Carrying a lower bound's operators from one geometry to the next: one C=C bond and one lone pair of the cyanomethyl anion with its N–C2 bond stretched to 1.70 Å

The cyanomethyl anion (C₂H₂N⁻, SMILES N#C[CH2-], with its heavy atoms numbered from the left), with its N–C2 bond stretched from 1.18 to 1.70 Å. Bond lengths in Å: C2–C3 1.35. We keep 6 electrons in 5 localized RHF/6-31G orbitals, and freeze the other 16. Filled in the mean field: 1 = σ(C2–C3), 2 = π(C2–C3), 3 = p(N). Empty: 4 = π*(C2–C3), 5 = σ*(C2–C3).

Let a_p and b_p remove an up and a down electron from orbital p, and E_pq = a_p†a_q + b_p†b_q. Then H = Σ h_pq E_pq + ½ Σ (pq|rs) (E_pq E_rs − δ_qr E_ps) is defined by these rounded integrals, with h_pq = h_qp and (pq|rs) = (qp|rs) = (rs|pq). Any others are set to zero. That can drop small repulsion integrals. With that and the rounding, this H is only a model of the active space. Energies are in millihartree.
h11 = −2818, h22 = −1969, h33 = −1600, h44 = −1785, h55 = −1543, h12 = 2, h13 = −8, h14 = −17, h15 = −31, h23 = −57, h24 = −80, h25 = 36, h34 = −86, h35 = −10, h45 = −25
(11|11) = 737, (11|22) = 497, (11|33) = 234, (11|44) = 503, (11|55) = 675, (22|22) = 459, (22|33) = 209, (22|44) = 432, (22|55) = 491, (33|33) = 605, (33|44) = 289, (33|55) = 237, (44|44) = 493, (44|55) = 510, (55|55) = 670
(12|12) = 60, (14|14) = 28, (15|15) = 143, (23|23) = 6, (24|24) = 120, (25|25) = 27, (34|34) = 39, (35|35) = 2, (45|45) = 39
(11|12) = −6, (11|13) = 2, (11|14) = 7, (11|15) = 15, (11|23) = 7, (11|24) = 14, (11|25) = −15, (11|34) = 56, (11|35) = 5, (22|12) = 7, (22|14) = −5, (22|15) = −29, (22|23) = −4, (22|24) = −41, (22|25) = −11, (22|34) = 48, (22|35) = 3, (33|12) = −2, (33|14) = 3, (33|15) = 32, (33|23) = 3, (33|24) = 54, (33|25) = −2, (33|34) = −93, (33|35) = −6, (33|45) = 7, (44|12) = −4, (44|15) = 42, (44|23) = 13, (44|24) = 45, (44|25) = −8, (44|34) = 43, (44|35) = 3, (44|45) = 2, (55|12) = −4, (55|14) = 6, (55|15) = 3, (55|23) = 5, (55|25) = −10, (55|34) = 56, (55|35) = 5
(12|13) = 2, (12|14) = 11, (12|15) = −10, (12|23) = −3, (12|24) = −16, (12|25) = −9, (12|35) = 7, (12|45) = 42, (13|14) = 4, (13|15) = 2, (13|25) = 4, (13|45) = 3, (14|25) = 23, (14|35) = 2, (14|45) = 14, (15|23) = 18, (15|24) = 98, (15|25) = −4, (15|34) = 4, (15|45) = 6, (23|24) = 24, (23|34) = 4, (24|25) = −3, (25|45) = −2, (34|35) = 3, (35|45) = 6

E₀ is the lowest energy of this finite-basis H for 6 electrons with total spin 0. ⟨H⟩ is linear in the moments γ_pq = ⟨E_pq⟩ and Γ(pq|rs) = ⟨E_pq E_rs⟩ − δ_qr γ_ps, the spin-free one- and two-electron reduced density matrices (RDMs). As H is real, we can take the state to be real, with γ_pq = γ_qp and Γ(pq|rs) = Γ(rs|pq) = Γ(qp|sr). Minimizing ⟨H⟩ over all values of the moments that meet a chosen set of necessary conditions is a semidefinite program, and gives a lower bound (the variational 2-RDM method, or bootstrap).

Our operators are the excitations E_pq, the triplet excitations M_pq = √6 b_p†a_q, the singlet pairs S_pq = b_q a_p + b_p a_q, the triplet pairs T_pq = √6 a_q a_p, the hole pairs S† and T†, and c_p = √2 a_p and c†. The square roots only clear fractions. Averaging a state over all directions of its spin leaves γ and Γ unchanged, so we always do so, for trial states too. Then γ and Γ determine the averages of our operators' products. Normal ordering gives
⟨E_pq†E_rs⟩ = δ_pr γ_qs + Γ(qp|rs)
⟨T_pq†T_rs⟩ = Γ(pr|qs) − Γ(ps|qr)

The N-representability conditions that we impose are:
- Sum rules, two for the number of electrons and one for the total spin: Σ γ_pp = 6, Σ_r Γ(pq|rr) = 5γ_pq and Σ_r Γ(pr|rq) = −γ_pq.
- Box bounds: 0 ≤ γ_pp ≤ 2, 0 ≤ Γ(pp|qq) ≤ 4, and any other γ is within ±1 and Γ within ±2.
- ⟨A†A⟩ ≥ 0 for each single operator A above.
- The square O†O has ⟨O†O⟩ ≥ 0 for every real combination O of the operators in a chosen basis, so that their moment matrix ⟨A†B⟩ is positive semidefinite. It has a block for each type of operator, and the constant 1 counts as type E. Complete blocks give the P (S, T), Q (S†, T†) and G (E, M) conditions.

This H is small enough to diagonalize, so we do that first. To make a trial state, we take the main kets of the exact lowest state, and optimize and round their amplitudes. This trial state, which we don't normalize, gives an upper bound. In its kets, pq creates the singlet pair a_p†b_q† + a_q†b_p†, and pp creates a_p†b_p†.
ψ = 100|11 22 33⟩ − 15|11 33 44⟩ − 5|22 33 55⟩ + 4|11 24 33⟩ − 3|11 22 44⟩ − 3|15 24 33⟩ + 2|12 33 45⟩ − |11 33 55⟩ − |22 33 44⟩ + |33 44 55⟩
Its energy is U ≈ −7387.402, and its correlation energy, counted from its first ket, is 42. The orbitals hold 1.99, 1.95, 2.00, 0.06 and 0.01 electrons, each rounded separately. By the gap we mean U minus the lower bound, and by a gain or loss a rise or fall of the lower bound. We also solve with complete blocks beforehand, and use that bound and E₀ to judge our progress and decide when to stop.

We start from 25 operators, and add 21 by a quick search that, after each solve, takes the candidate with the highest estimated gain per operator. That gives this basis:
Complete blocks: S, T
Block E: E15, E22, E24, E32, E33, E42
Block M: M13, M14
Block S†: all but S15†, S25†, S35†, S45† and S55†
Block T†: T23†, T24†, T34†
The bound is then −7435.8.

At each step we look for single operators or small groups that would rule out the current minimizer, and shortlist them, mainly by cheap estimates that use ψ. We try each candidate by solving again, and keep the one that raises the bound most per operator. Those that we show or work through are picked afterwards: the winner, and a sample that favours large gains and violations. Choices are made before rounding, and ties or very near ties are broken arbitrarily. Gains, losses and computed bounds follow from the rounded gaps, so a very small gain or loss shows as zero. Moments, matrix entries, weights and other diagnostics are each rounded from unrounded values, so they can disagree in the last digits, or show as zero when small. Numbers are computed in floating point unless they are called proved. Proved bounds are rounded outwards, and the windows between them come from the printed numbers, as do percentages. By the minimizer we mean the optimal moments, taken near their analytic centre if they aren't unique.

The dual solution is a certificate: it writes ⟨H⟩ as the bound plus nonnegative terms, such as weighted squares. A term's slack is its value in ψ, so the slacks add up to the gap and show where the bound, or ψ, falls short. In a tight certificate, an operator's square can therefore have a large weight only if the operator nearly annihilates ψ. A certificate's split into squares isn't unique, so squares that we quote in different places can come from different splits. If a square averages to −v at the minimizer, forcing it up to zero should raise the bound by about kv²/2, where k is its stiffness. A new operator often gains more than that, since it allows other squares too. One extra solve gives the stiffness of every square: 1/k = gᵀ(∇²Φ)⁻¹g, where g is the gradient of that average with respect to the independent moments, and Φ = −μ Σ log det is the interior-point solver's barrier, summed over the blocks and scalar inequalities, at the central path's point with μ = gap/200. These estimates can be a poor guide, so we leave them out at steps where box bounds account for much of the gap, and out of a step's table, or its set of worked examples, if that has an estimate far above the gap.

Step 1. The gap is 48.4. We try 50 candidates, and show 10.
Slack in each block or other part of the certificate, leaving out any that rounds to zero: single operators 1.8, E 9.2, M 0.3, S 24.2, S† 1.6, T 11.2, T† 0.1.
Terms with most slack, taking at most one from each block: the square of S55 − 0.23 S25 + 0.21 S15 + 0.19 S11 + … with weight 180 has 13; the square of E15 + 0.45 E24 + 0.22 E42 − 0.11 E22 + … with weight 325 has 9.
The off-diagonal moments that lower the minimizer's energy most, relative to ψ, are Γ(15|15) = −0.31 (−0.10 in ψ; coefficient 143 in ⟨H⟩, counting every term with this moment), Γ(15|24) = −0.30 (−0.16 in ψ; coefficient 196 in ⟨H⟩) and Γ(15|32) = −0.41 (0.00 in ψ; coefficient 36 in ⟨H⟩).
add | lowest eigenvector of the enlarged matrix | eigenvalue −v | eigenvector's square in ψ | k | kv²/2 | gain
E14 | 0.7 E14 − 0.5 E33 + 0.5 E22 + 0.2 E32 + … | −0.45 | 0.025 | 78 | 7.9 | 3.8
E35 | 0.7 E35 − 0.4 E32 − 0.4 E24 + 0.2 E22 + … | −0.076 | 0.0081 | 36 | 0.1 | 0.6
E51 | 0.6 E32 + 0.5 E15 + 0.5 E24 + 0.3 E51 + … | −0.15 | 0.084 | 600 | 6.8 | 23.4
M32 | 0.7 M14 + 0.7 M32 − 0.3 M13 | −0.050 | 0.013 | 23 | <0.1 | 0.1
M55 | 0.8 M55 + 0.5 M13 − 0.4 M14 | −0.026 | 0.024 | 420 | 0.1 | 0.4
S35† | 0.7 S35† − 0.5 S33† + 0.4 S23† + 0.3 S12† + … | −0.18 | 0.002 | 180 | 2.9 | 3.2
S55† | S11† + 0.2 S22† + 0.2 S55† + 0.08 S44† + … | −0.10 | 0.051 | 1500 | 7.5 | 4.1
T12† | 0.7 T12† − 0.7 T24† − 0.2 T34† − 0.03 T23† | −0.67 | 0.004 | 28 | 6.3 | 3.6
T13† | 0.7 T13† + 0.6 T34† + 0.3 T24† + … | −0.65 | <0.001 | 27 | 5.7 | 3.3
T14† | 0.7 T23† + 0.6 T14† − 0.4 T34† − 0.2 T24† | −0.085 | 0.010 | 1.8 | <0.1 | 0.0
We keep E51, which moves an electron from σ(C2–C3) to σ*(C2–C3).

Step 2. The gap is 24.98. We try 40 candidates, and show 10.
Slack by part: single operators 0.6, E 2.9, S 13.0, S† 2.4, T 6.1.
Off the diagonal, the energy is lowered most by Γ(15|15) = −0.17 (−0.10 in ψ; coefficient 143 in ⟨H⟩), Γ(12|24) = 0.29 (0.00 in ψ; coefficient −32 in ⟨H⟩), Γ(15|24) = −0.188 (−0.156 in ψ; coefficient 196 in ⟨H⟩) and Γ(33|34) = 0.032 (0.000 in ψ; coefficient −186 in ⟨H⟩).
add | eigenvector | −v | in ψ | k | kv²/2 | gain
E12 | 0.8 E12 − 0.6 E24 − 0.3 E32 − 0.2 E42 + … | −0.089 | 0.040 | 460 | 1.8 | 4.20
E14 | 0.7 E14 − 0.5 E33 + 0.5 E22 + 0.2 E32 + … | −0.53 | 0.027 | 88 | 12 | 3.93
E21 | 0.7 E24 − 0.7 E21 + 0.1 E42 + 0.06 E51 + … | −0.35 | 0.027 | 180 | 11 | 4.37
E44 | 0.8 E15 + 0.4 E44 − 0.2 E32 − 0.2 E33 + … | −0.027 | 0.0085 | 2500 | 0.91 | 1.30
M15 | 0.8 M13 − 0.7 M15 + … | −0.070 | 0.029 | 25 | 0.06 | 0.09
M22 | 0.7 M22 + 0.7 M14 + 0.03 M13 | −0.36 | 0.024 | 150 | 10 | 3.97
M33 | 0.7 M33 − 0.7 M14 + … | −0.32 | 0.008 | 130 | 6.7 | 3.21
S15† | 0.7 S15† − 0.4 S22† + 0.3 S23† + 0.3 S11† + … | −0.22 | 0.007 | 170 | 4.1 | 4.49
T12† | 0.7 T12† − 0.7 T24† − 0.2 T34† − 0.03 T23† | −0.81 | 0.004 | 28 | 9.2 | 4.37
T13† | 0.7 T34† + 0.7 T13† + 0.1 T24† + … | −0.75 | <0.001 | 39 | 11 | 3.90
We keep S15†, which puts a singlet pair into σ(C2–C3) and σ*(C2–C3). Since S15† puts an electron into the nearly full σ(C2–C3), it nearly annihilates ψ, and its square averages to only 0.013 there. The new certificate has S15† in the square of S15† + 0.93 S24† + 0.24 S11† + 0.18 S23† + …, with weight 33, and its cross terms with S15† supply 12 of the coefficient 14 of Γ(12|53) in ⟨H⟩.

In tables, O combines the new operators, and perhaps some already in the basis, so that its square has a negative average at the minimizer.

Steps 3 to 14, showing only what we keep:
step | gap | add | O | ⟨O†O⟩ | in ψ | gain
3 | 20.49 | T12† | T12† − T24† | −1.6 | 0.01 | 5.48
4 | 15.01 | S25† | S11† − 0.9 S25† | −0.13 | 0.048 | 1.61
5 | 13.40 | S55† | S11† + 0.1 S55† | −0.017 | 0.010 | 1.71
6 | 11.69 | S45† | S12† + 0.1 S45† | −0.023 | 0.0018 | 2.51
7 | 9.18 | S35† | S35† + 0.9 S12† | −0.26 | 0.010 | 1.43
8 | 7.75 | E44 | E15 + 0.3 E44 + 0.1 E42 + 0.07 E51 | −0.0085 | 0.010 | 0.71
9 | 7.04 | E43 | E15 − 0.5 E24 + 0.1 E43 | −0.016 | 0.021 | 0.67
10 | 6.37 | E25 | E25 − 0.4 E22 + 0.4 E33 | −0.044 | 0.017 | 0.35
11 | 6.02 | E14 | E14 + E25 | −0.011 | 0.0004 | 0.35
12 | 5.67 | E52 | E25 + 0.5 E14 + 0.04 E52 | −0.0037 | 0.0027 | 0.32
13 | 5.35 | E23 | E15 + 0.4 E23 + 0.1 E42 + 0.07 E51 | −0.015 | 0.011 | 0.27
14 | 5.08 | T15† | T15† + T23† | −0.11 | 0.003 | 0.17

With 14 operators added, the gap is 4.91. We stop here, and accept this gap against the 1.595 that complete blocks would leave. We try removing each operator in turn, and drop 10 that add little. We keep these, with a gap of 5.06:
Complete blocks: S†
Block E: E14, E15, E22, E23, E24, E25, E32, E33, E42, E43, E44, E51, E52
Block S: all but S13, S23 and S35
Block T: T12, T14, T25, T35, T45
Block T†: T12†, T15†, T23†, T24†, T34†

The sum-of-squares certificate for the conditions that we chose, rounded to rational numbers and verified in exact arithmetic, proves E₀ ≥ −7392.47. These are some of its main squares:
weight | operator | slack
504 | E15 + 0.23 E24 + 0.11 E42 + 0.08 E51 + … | 0.7
156 | E24 + 0.41 E32 + 0.16 E42 + 0.07 E51 + … | 0.2
136 | S11† + 0.11 S22† + 0.07 S55† + 0.04 S44† + … | 0.3
26 | S44 + 0.42 S24 + 0.35 S15 + 0.14 S22 + … | 0.2
To see why E15 and E42 go together, note that E15|15 24 33⟩ = 2 E42|11 22 33⟩ and E15|12 33 45⟩ = −E42|11 22 33⟩. In ψ, |15 24 33⟩, |12 33 45⟩ and |11 22 33⟩ have amplitudes −3, 2 and 100, so they cancel in E15 + 0.08 E42. Its square averages to 0.0049 in ψ, against 0.017 for E15 alone.
Note that E24|11 33 44⟩ = E42|11 22 33⟩. These kets have amplitudes −15 and 100 in ψ, so they cancel in E24 + 0.15 E42. Its square averages to 0.019 in ψ, against 0.062 for E24 alone.
Note that S11†|22 33 55⟩ = S55†|11 22 33⟩. These kets have amplitudes −5 and 100 in ψ, so they cancel in S11† + 0.05 S55†. Its square averages to 0.00045 in ψ, against 0.010 for S11† alone.

With the trial state, we have proved −7392.47 ≤ E₀ ≤ −7387.40, a window of 5.07, or 12% of ψ's correlation energy. Our earlier diagonalization gave E₀ ≈ −7388.03, so the lower bound is off by 4.44 and the upper by 0.63.

The next geometry: 6 electrons in 5 orbitals of the cyanomethyl anion with its N–C2 bond stretched to 1.40 Å. The orbitals are now 1 = σ(C2–C3), 2 = π(C2–C3), 3 = π(N–C2), 4 = π*(N–C2–C3), 5 = σ*(C2–C3). We number each geometry's orbitals to match the last as well as we can, by their names, integrals and mean-field density, and carry each operator over by those numbers. H now has these integrals:
h11 = −2901, h22 = −2002, h33 = −1725, h44 = −1800, h55 = −1629, h12 = 3, h13 = −23, h14 = 21, h15 = −39, h23 = −130, h24 = 78, h25 = 51, h34 = 172, h45 = 6
(11|11) = 733, (11|22) = 490, (11|33) = 286, (11|44) = 486, (11|55) = 675, (22|22) = 471, (22|33) = 241, (22|44) = 400, (22|55) = 494, (33|33) = 549, (33|44) = 386, (33|55) = 283, (44|44) = 484, (44|55) = 485, (55|55) = 678
(12|12) = 59, (13|13) = 5, (14|14) = 32, (15|15) = 142, (23|23) = 13, (24|24) = 98, (25|25) = 30, (34|34) = 91, (35|35) = 5, (45|45) = 37
(11|12) = −7, (11|13) = 7, (11|14) = −8, (11|15) = 21, (11|23) = 28, (11|24) = −14, (11|25) = −19, (11|34) = −90, (11|35) = −2, (11|45) = −14, (22|12) = 11, (22|14) = 9, (22|15) = −40, (22|24) = 57, (22|25) = −8, (22|34) = −67, (22|35) = −3, (22|45) = −5, (33|12) = −3, (33|14) = −7, (33|15) = 45, (33|23) = 2, (33|24) = −72, (33|25) = −9, (33|34) = 102, (33|35) = 6, (33|45) = −2, (44|13) = 3, (44|14) = −8, (44|15) = 53, (44|23) = 26, (44|24) = −50, (44|25) = −14, (44|34) = −39, (44|35) = 2, (44|45) = −9, (55|12) = −11, (55|13) = 5, (55|14) = −2, (55|15) = −5, (55|23) = 20, (55|24) = 10, (55|25) = −11, (55|34) = −88, (55|35) = −4, (55|45) = −6
(12|13) = 10, (12|14) = −15, (12|15) = −13, (12|23) = −5, (12|24) = 18, (12|25) = −10, (12|35) = 12, (12|45) = −40, (13|14) = −12, (13|25) = 6, (13|34) = −2, (13|35) = 4, (13|45) = −10, (14|15) = −10, (14|23) = −2, (14|24) = 8, (14|25) = −20, (14|35) = −8, (14|45) = 20, (15|23) = 26, (15|24) = −87, (15|25) = −13, (15|34) = −14, (15|35) = 2, (23|24) = −29, (23|25) = −4, (23|34) = −20, (24|25) = 9, (24|34) = 2, (24|45) = −4, (25|34) = 3, (25|45) = 2, (34|35) = 3, (34|45) = 2, (35|45) = −12

As before, we first diagonalize H, solve with complete blocks, and make a trial state:
ψ = 200|11 22 33⟩ − 21|11 33 44⟩ − 18|11 22 44⟩ − 10|22 33 55⟩ + 6|15 24 33⟩ − 5|11 24 33⟩ − 3|11 22 34⟩ − 3|11 33 55⟩ − 3|12 33 45⟩ − 3|22 33 44⟩ − 2|11 23 44⟩ − 2|11 33 45⟩ + 2|15 33 44⟩ + 2|33 44 55⟩ − |12 33 55⟩ − |13 22 45⟩ + |15 23 44⟩ + |22 44 55⟩
Its energy is U ≈ −7629.070, and its correlation energy, counted from its first ket, is 40. The orbitals hold 1.99, 1.97, 1.98, 0.05 and 0.01 electrons.

With the same 50 operators, the bound is −7655.92 and the gap is 26.85. This is what removing some of them would lose, for the last H and for this one:
operator | loss before | loss now
E24 | 24.45 | 43.0
E25 | 9.16 | 25.9
E44 | 1.35 | 2.02
S12 | 0.64 | 0.47
S33 | 0.10 | 2.43
S44 | 60.0 | 61.1
S11† | 123.8 | 150.8
S34† | 94.8 | 154.8
S55† | 2.09 | 12.0
T25 | 2.77 | 15.5

Step 1. The gap is 26.85. We try 32 candidates, and show 7.
Slack by part: box bounds 8.0, single operators 0.1, E 12.0, S 1.5, S† 3.5, T 0.9, T† 0.9.
Off the diagonal, the energy is lowered most by Γ(25|43) = −1.90 (0.00 in ψ; coefficient 6 in ⟨H⟩), Γ(35|44) = −2 (0.00 in ψ; coefficient 4 in ⟨H⟩) and Γ(11|35) = 1.95 (0.00 in ψ; coefficient −4 in ⟨H⟩).
add | O | ⟨O†O⟩ | in ψ | gain
E45 | E32 − E45 | −3.8 | 0.03 | 17.83
M34, M54 | M34 − M54 | −3.8 | 0.17 | 7.63
M35, M44 | M35 + M44 | −4.0 | 0.02 | 7.90
T24 | T24 − T35 | −7.5 | 0.09 | 10.54
T34 | T34 − T45 | −7.9 | 0.10 | 7.90
T35† | T24† − T35† | −7.5 | 0.05 | 10.77
T45† | T34† − 0.5 T45† | −2.5 | 1.5 | 7.89
We keep E45, which moves an electron from σ*(C2–C3) to π*(N–C2–C3). Since E45 takes an electron from the nearly empty σ*(C2–C3), it nearly annihilates ψ, and its square averages to only 0.013 there. The new certificate has E45 in the square of E45 − 0.18 E44 − 0.16 E25 − 0.15 E22 + …, with weight 37, and its cross terms with E45 supply −13 of the coefficient −18 of Γ(44|45) in ⟨H⟩.

Step 2. The gap is 9.02. We try 30 candidates.
Slack by part: E 2.3, S 1.3, S† 3.6, T 1.0, T† 0.8.
Off the diagonal, the energy is lowered most by γ34 = −0.045 (−0.028 in ψ; coefficient 344 in ⟨H⟩), Γ(15|15) = −0.14 (−0.10 in ψ; coefficient 142 in ⟨H⟩), Γ(33|34) = −0.050 (−0.030 in ψ; coefficient 204 in ⟨H⟩) and Γ(34|34) = −0.21 (−0.18 in ψ; coefficient 91 in ⟨H⟩).
As a check, we then solve for each operator not yet in block E, with these gains: the constant → 0.27; E11 → 0.17; E12 → 0.12; E13 → 0.44; E21 → 1.81; E31 → 0.42; E34 → 0.82; E35 → 0.77; E41 → 0.17; E53 → 0.07; E54 → 0.09; E55 → 0.12.
And for each not yet in block S: S13 → 0.17; S23 → 0.05; S35 → 0.49.
And for each not yet in block T: T13 → 0.03; T15 → 0.78; T23 → 0.01; T24 → 0.34; T34 → 0.32.
And for each not yet in block T†: T13† → 0.76; T14† → 0.26; T25† → 0.63; T35† → 0.58; T45† → 0.34.
The best of these is also the best of our candidates. We keep E21, which moves an electron from σ(C2–C3) to π(C2–C3). The new certificate has E21 in the square of E45 − 0.61 E21 − 0.26 E24 − 0.19 E14 + …, with weight 109, and its cross terms with E21 supply 34 of the coefficient 42 of γ14 in ⟨H⟩.

Step 3. The gap is 7.21. We try 30 candidates, and show 9.
Terms with most slack: the square of S12† + 0.77 S11† + 0.7 S13† − 0.27 S14† + … with weight 75 has 1.1; the square of E15 − 0.5 E25 + 0.17 E14 + 0.17 E45 + … with weight 206 has 0.9.
(a) The minimizer has Γ(15|43) = 0.041 (0.00 in ψ; coefficient −28 in ⟨H⟩), γ33 = 1.98, γ44 = 0.058, γ55 = 0.017, Γ(15|34) = 0.01, Γ(15|51) = 0.003, Γ(34|34) = −0.19 and Γ(34|43) = −0.037. For O = E34 − 0.8 E15 + 0.1 E43,
⟨O†O⟩ = [γ44 + Γ(34|43)] + 0.64[γ55 + Γ(15|51)] + 0.01[γ33 + Γ(34|43)] − 1.6Γ(15|43) + 0.2Γ(34|34) − 0.16Γ(15|34) = 0.021 + 0.013 + 0.019 − 0.066 − 0.038 − 0.002 = −0.053, against 0.010 in ψ.
Adding E34 would give the enlarged matrix the lowest eigenvalue −0.046, whose eigenvector's square has stiffness 200, which suggests a gain of 0.21. It gains 0.87.
(b) The minimizer has Γ(23|55) = −0.021 (0.000 in ψ; coefficient 40 in ⟨H⟩). For A = E32, B = E55 and C = E44,
⟨A†A⟩ = γ22 + Γ(23|32) = 0.0199
⟨A†B⟩ = Γ(23|55) = −0.0209, ⟨B†B⟩ = γ55 + Γ(55|55) = 0.0282
⟨A†C⟩ = Γ(23|44) = 0.011, ⟨B†C⟩ = Γ(44|55) = 0.025, ⟨C†C⟩ = γ44 + Γ(44|44) = 0.107
So O = A + 0.9B − 0.3C has ⟨O†O⟩ = −0.0053, against 0.030 in ψ.
Adding E55 would give eigenvalue −0.0068 and stiffness 3500, so we expect 0.08. It gains 0.25.
(c) The minimizer has Γ(35|44) = −0.16 (0.00 in ψ; coefficient 4 in ⟨H⟩), Γ(34|45) = 0.16 (0.00 in ψ; coefficient 4 in ⟨H⟩), Γ(33|44) = 0.08, Γ(44|55) = 0.03 and Γ(45|54) = 0.00. For O = T45 − 0.9 T34,
⟨O†O⟩ = [Γ(44|55) − Γ(45|54)] + 0.81[Γ(33|44) − Γ(34|43)] − 1.8[Γ(34|45) − Γ(35|44)] = 0.03 + 0.09 − 0.58 = −0.46, against 0.080 in ψ.
Adding T34 would give eigenvalue −0.25 and stiffness 11, so we expect 0.34. It gains 0.31.
Gains from other candidates: E35 → 0.66; M11 and M35 → 0.36; M13 and M15 → 0.25; T13† → 0.64; T14† → 0.42; T45† → 0.39.
We keep E34, which moves an electron from π*(N–C2–C3) to π(N–C2). Note that E34|11 22 44⟩ = E43|11 22 33⟩. These kets have amplitudes −18 and 200 in ψ, so they cancel in E34 + 0.09 E43. Its square averages to 0.0013 in ψ, against 0.017 for E34 alone. The new certificate has E34 in the square of E34 + 0.67 E24 − 0.12 E21 + 0.09 E43 − 0.06 E15 + …, with weight 70, and its cross terms with E34 supply −8.9 of the coefficient −28 of Γ(15|43) in ⟨H⟩.

Steps 4 to 6, showing only what we keep:
step | gap | add | O | ⟨O†O⟩ | in ψ | gain
4 | 6.34 | 1 | E34 + 0.5 E44 + 0.42 E22 + 0.37 E33 + 0.1 E43 − 1.55 | −0.0054 | 0.0019 | 0.96
5 | 5.38 | E35 | E35 + 0.7 E44 | −0.17 | 0.042 | 0.67
6 | 4.71 | E41 | E35 − 0.4 E14 − 0.04 E41 | −0.0024 | 0.0019 | 0.62

With 6 operators added, the gap is 4.09. We stop here, and accept this gap against the 1.420 that complete blocks would leave. We try removing each operator in turn, and drop 11 that add little. We keep these, with a gap of 4.18:
Complete blocks: S†
Block E: all but E11, E12, E13, E31, E53, E54 and E55
Block S: S11, S22, S33, S34, S44, S45, S55
Block T†: T15†, T23†, T24†, T34†

The sum-of-squares certificate for the conditions that we chose, rounded to rational numbers and verified in exact arithmetic, proves E₀ ≥ −7633.25. These are some of its main squares:
weight | operator | slack
507 | E15 − 0.29 E24 + 0.14 E33 − 0.36 + … | 0.47
223 | S12† − 0.17 S25† − 0.1 S14† − 0.07 S45† + … | 0.21
172 | S11† + 0.08 S22† + 0.08 S15† + 0.07 S55† + … | 0.35
167 | E45 − 0.61 E21 + 0.11 E14 − 0.09 E44 + … | 0.35
Note that S12†|15 24 33⟩ = S45†|11 22 33⟩ and S12†|12 33 45⟩ = −2 S45†|11 22 33⟩. In ψ, |15 24 33⟩, |12 33 45⟩ and |11 22 33⟩ have amplitudes 6, −3 and 200, so they cancel in S12† − 0.06 S45†. Its square averages to 0.00047 in ψ, against 0.0075 for S12† alone.

With the trial state, we have proved −7633.25 ≤ E₀ ≤ −7629.06, a window of 4.19, or 10% of ψ's correlation energy. Our earlier diagonalization gave E₀ ≈ −7629.40, so the lower bound is off by 3.85 and the upper by 0.34.

Here is a summary, with the gap that each H has if we give it the final basis, or complete blocks:
N–C2 in Å | gap at first | added | dropped | kept | gap then | with the final basis | with complete blocks
1.7 | 48.4 | 14 | 10 | 50 | 5.06 | 4.12 | 1.595
1.4 | 26.85 | 6 | 11 | 45 | 4.18 | 4.18 | 1.420